Zero-point isotope shift between ¹¹B¹⁰B⁻ and ¹¹B₂⁻

The ⁴Σ⁻ state of ¹¹B¹⁰B⁻, not rotating and with electron spin ignored, is modelled in cm⁻¹ on the whole line by

H = −9.29078 d²/dx² + V, V = 29080y² + 800y³ + 800y⁴ − 600y⁵, y = 1 − e⁻ˣ < 1.

Here x = 1.7(r − 1.615) for a bond length r in Å, and the reduced mass 5.24375 u gives the kinetic coefficient K = 9.29078. V was fitted to B3LYP/def2-TZVPPD energies from 1.35 to 2.10 Å (rms error 6 cm⁻¹ about its unrounded minimum) and made to keep a single well outside that range; the rounded numbers define H.

For ¹¹B₂⁻ (reduced mass 5.50465 u) V is the same and K = 8.85044. With E(K) the lowest eigenvalue, bound Δ = E(9.29078) − E(8.85044), and the rms spread of r in ¹¹B¹⁰B⁻. All claims are about this model, not about experiment.

Bounds, including derived ones and any figure marked "at least", are rounded outwards (lower ones down, upper ones up). Percentages of Δ come from the printed bounds, and ⟨V⟩ is the printed upper bound less the kinetic energy.

Sturm's theorem gives V ≥ 28953(y + 0.00018)² − 0.18, a Morse curve, so at each K used below

E(K) ≥ 1.00018√(28953K) − K/4 − 0.18.

This is 516.23 for ¹¹B¹⁰B⁻ and 503.90 for ¹¹B₂⁻. The state exp(−px − be⁻ˣ) has kinetic energy Kp/2. For ¹¹B¹⁰B⁻, p = 55.52 and b = 56 give 257.91205 and ⟨V⟩ ≈ 259.80260, so E ≤ 517.71465, with energy variance 2.296. For ¹¹B₂⁻, p = 56.92 and b = 57.4 give 251.88352 and ⟨V⟩ ≈ 253.46212, so E ≤ 505.34564, with energy variance 2.480. From V ≥ 29000(y + 0.0005)² − 2, the next levels are at least 1535 and 1498. Temple's inequality subtracts 2.296/1017.3 and 2.480/992.65, leaving the lower bounds 517.71238 and 505.34313.

Subtracting gives 10.8 ≤ Δ ≤ 13.9 with the Morse bound. But H is linear in K, so E(K) is concave, and the slope Δ/0.44034 lies between those of chords reaching a distance h further out on either side, to fictitious masses. Errors in E are then multiplied by 0.44034/h, while curvature costs more as h grows. With h = 1, the Morse formula gives E(10.29078) ≥ 543.19 and E(7.85044) ≥ 474.69, so

(543.19 − 517.71465)/1 ≤ Δ/0.44034 ≤ (505.34564 − 474.69)/1, or 11.2 ≤ Δ ≤ 13.5.

The table repeats this with three grades of bound on E, each also calculated at the fictitious masses. The last multiplies the trial state by a sextic in y (4 ms per mass), which gives [517.713899, 517.713900] and [505.344799, 505.344800] for the two real ones.

Δ from | Morse | Temple | Temple, 7 functions
subtraction | [10.8, 13.9] | [12.3667, 12.3716] | [12.369099, 12.369101]
h = 4 | [10.9, 14.6] | [11.1, 14.5] | [11.1, 14.5]
h = 1 | [11.2, 13.5] | [11.90, 12.91] | [11.90, 12.91]
h = 0.4 | [10.4, 14.3] | [12.08, 12.68] | [12.08, 12.67]
h = 0.09 | [4, 20] | [12.17, 12.57] | [12.18, 12.56]
h = 0.02 | [−21, 45] | [12.16, 12.58] | [12.21, 12.53]

With the Morse bound, chords at h = 1 narrow the width from 25% of Δ to 19%. With Temple's, subtraction (0.040% of Δ) beats the best chords (3.2%, at h = 0.09). With 7 functions, subtraction (1.6×10⁻⁵% of Δ) beats the best chords (2.6%, at h = 0.02). The table's best ends give 12.369099 ≤ Δ ≤ 12.369101 cm⁻¹. The harmonic rule √29080·(√9.29078 − √8.85044) = 12.4672 is too high by at least 0.098; less the Morse term 0.44034/4 it is 12.3571, too low by at least 0.011.

The slope dE/dK is ⟨−d²/dx²⟩. Chords to K = 9.29078 ± 0.009, with 11 functions, put it between 27.7435 and 27.7572, so Heisenberg's inequality gives Var x ≥ 1/(4·27.7572). In the other direction, the sum rule Σₙ(Eₙ − E₀)|x₀ₙ|² = 9.29078 gives Var x ≤ 9.29078/(E₁ − E₀). From V ≥ 29000(y + 0.0007)² − 3, E₂ ≥ 2536, and Lehmann's method with 10 functions proves E₁ − E₀ ≥ 1022.45. Dividing by the scale 1.7 Å⁻¹, the rms spread of r in ¹¹B¹⁰B⁻ lies in [5.582, 5.608] pm. A grid solution has 5.595 pm, with 0.86% of the sum rule beyond n = 1 (both uncertified). The harmonic value 5.5610 pm is too low by at least 0.021 pm.

Gaps and ratios use the printed bounds unless stated. Intermediate decimals and uncertified values are each rounded from full precision.